Classical Heisenberg spins on the centred rectangular lattice, with J₁, J₂ and J₄

The infinite centred rectangular lattice consists of the integer points (x, y) with x + y even, with metric R² = x² + 2y². Each site has a classical unit vector S in three dimensions, and H = Σ J Sᵢ·Sⱼ, counting each pair once, with couplings labelled by symmetry class.

class | R² | example | pairs per site
1 | 3 | (0,0) to (1,1) | 2
2 | 4 | (0,0) to (2,0) | 1
4 | 11 | (0,0) to (3,1) | 2

Bound the ground-state energy per site, E₀, for (J₁, J₂, J₄) = (−2, 2, −1), (4, 3, −1), (12, 3, 1) and (3, 1, 1).

Decimal bounds are rounded outwards (lower ones down, upper ones up). The field that saturates the spins is rounded up, and gaps come from the printed bounds.

The Luttinger–Tisza method relaxes |S| = 1 on every site to ⟨|S|²⟩ = 1 on average. The energy is then a quadratic form in Fourier modes, so E₀ ≥ min λ(k), where λ is Λ = ½ Σ J e^(ik·r), summed over the separations r. Here k·r = ux + vy.
Λ = 2J₁ cos u cos v + J₂ cos 2u + 2J₄ cos 3u cos v

Symmetric points of the zone give:
k₁ = (0°, 0°): 2J₁ + J₂ + 2J₄
k₂ = (90°, 90°): −J₂
k₃ = (0°, 180°): J₂ − 2J₁ − 2J₄

For (−2, 2, −1), in terms of each class's mean C = ⟨Sᵢ·Sⱼ⟩, the energy per site is E = −4C₁ + 2C₂ − 2C₄ ≥ −8. A squared sum of the spins a, b, c, … of a cluster is never negative, and averaging it over the cluster's symmetry images constrains these means. Brackets give the classes of its pairs. Elaborate squares can do better than simple ones, but are listed only where they match the best bound from λ.
On the parallelogram a (0,0), b (2,0), c (−1,1), d (1,1) [ac, ad, bd in class 1; ab, cd in 2; bc in 4], ⟨|a + b − c − d|²⟩ = 4 − 6C₁ + 4C₂ − 2C₄, so L₁ = 2 − 3C₁ + 2C₂ − C₄ ≥ 0. So E + 4 = L₁ + (1 − C₁) + (1 − C₄) ≥ 0.
In floating point, λ = −4, −2, 8 at the symmetric points. The least found is −4, at k₁.
Collinear spins at azimuth k·r on the site at r, with k = (0°, 0°), all at polar angle 90° (as whenever none is given), have C = (1, 1, 1) and E = −4. So E₀ = −4. Relative to the size of the upper bound, the gaps were 100% (bonds) and 0 (squares).

For (4, 3, −1), E = 8C₁ + 3C₂ − 2C₄ ≥ −13.
On the triangle a (−2,0), b (0,0), c (1,1) [bc in 1; ab in 2; ac in 4], ⟨|b + 2c − a|²⟩ = 6 + 4C₁ − 2C₂ − 4C₄, so L₂ = 3 + 2C₁ − C₂ − 2C₄ ≥ 0.
On (0,0), (2,0), (1,1) [ac, bc in 1; ab in 2], L₃ = ⟨|a + b + c|²⟩ = 3 + 4C₁ + 2C₂ ≥ 0. So E + 31/4 = (1/2)L₂ + (7/4)L₃ + (1 − C₄) ≥ 0.
Here λ = 9, −3, −3 at the symmetric points. A numerical search suggests the line k = (q, 0). Along it, with t = cos q, λ = −8t³ + 6t² + 14t − 3, which is least at t = −0.5536. The least found is −7.5543, at k = (123.6°, 0°). A grid of N steps along each reciprocal period misses at most B(2π/N)²/8, where B sums bounds on Λ's second derivatives in those phases. With B = 24, the grids N = 8, 64, 8192 (refined only where needed, in interval arithmetic) have the least λ = −7.0711, −7.5542, −7.55425, and so prove E₀ ≥ −9.0, −7.584, −7.5543.
Coplanar spins with k = (123.6°, 0°) have C = (−0.55339, −0.38752, 0.98229) and E ≤ −7.5542. So −7.5543 ≤ E₀ ≤ −7.5542. The gaps were 72% (bonds), 2.6% (squares) and 0.0013% (Luttinger–Tisza, all from the grid and rounding). The lower bound used only ⟨|S|²⟩ = 1, so it holds for every mode. The uniform mode has eigenvalue 9, so at magnetization M, E ≥ −7.5543 + 16.5543M², and a field h ≥ 33.11, which adds −hM, saturates the spins.

For (12, 3, 1), E = 24C₁ + 3C₂ + 2C₄ ≥ −29.
On the sites of L₃, ⟨|a + b + 2c|²⟩ = 6 + 8C₁ + 2C₂, so L₄ = 3 + 4C₁ + C₂ ≥ 0. So E + 23 = 3L₄ + 12(1 + C₁) + 2(1 + C₄) ≥ 0.
Here λ = 29, −3, −23 at the symmetric points. The least found is −23, at k₃.
Collinear spins with k = (0°, 180°) have C = (−1, 1, −1) and E = −23. So E₀ = −23. The gaps were 26% (bonds) and 0 (squares).

For (3, 1, 1), E = 6C₁ + C₂ + 2C₄ ≥ −9. Better, E + 7 = L₄ + 2(1 + C₁) + 2(1 + C₄) ≥ 0.
Here λ = 9, −1, −7 at the symmetric points. The least found is −7, at k₃.
Collinear spins with k = (0°, 180°) have C = (−1, 1, −1) and E = −7. So E₀ = −7. The gaps were 29% (bonds) and 0 (squares).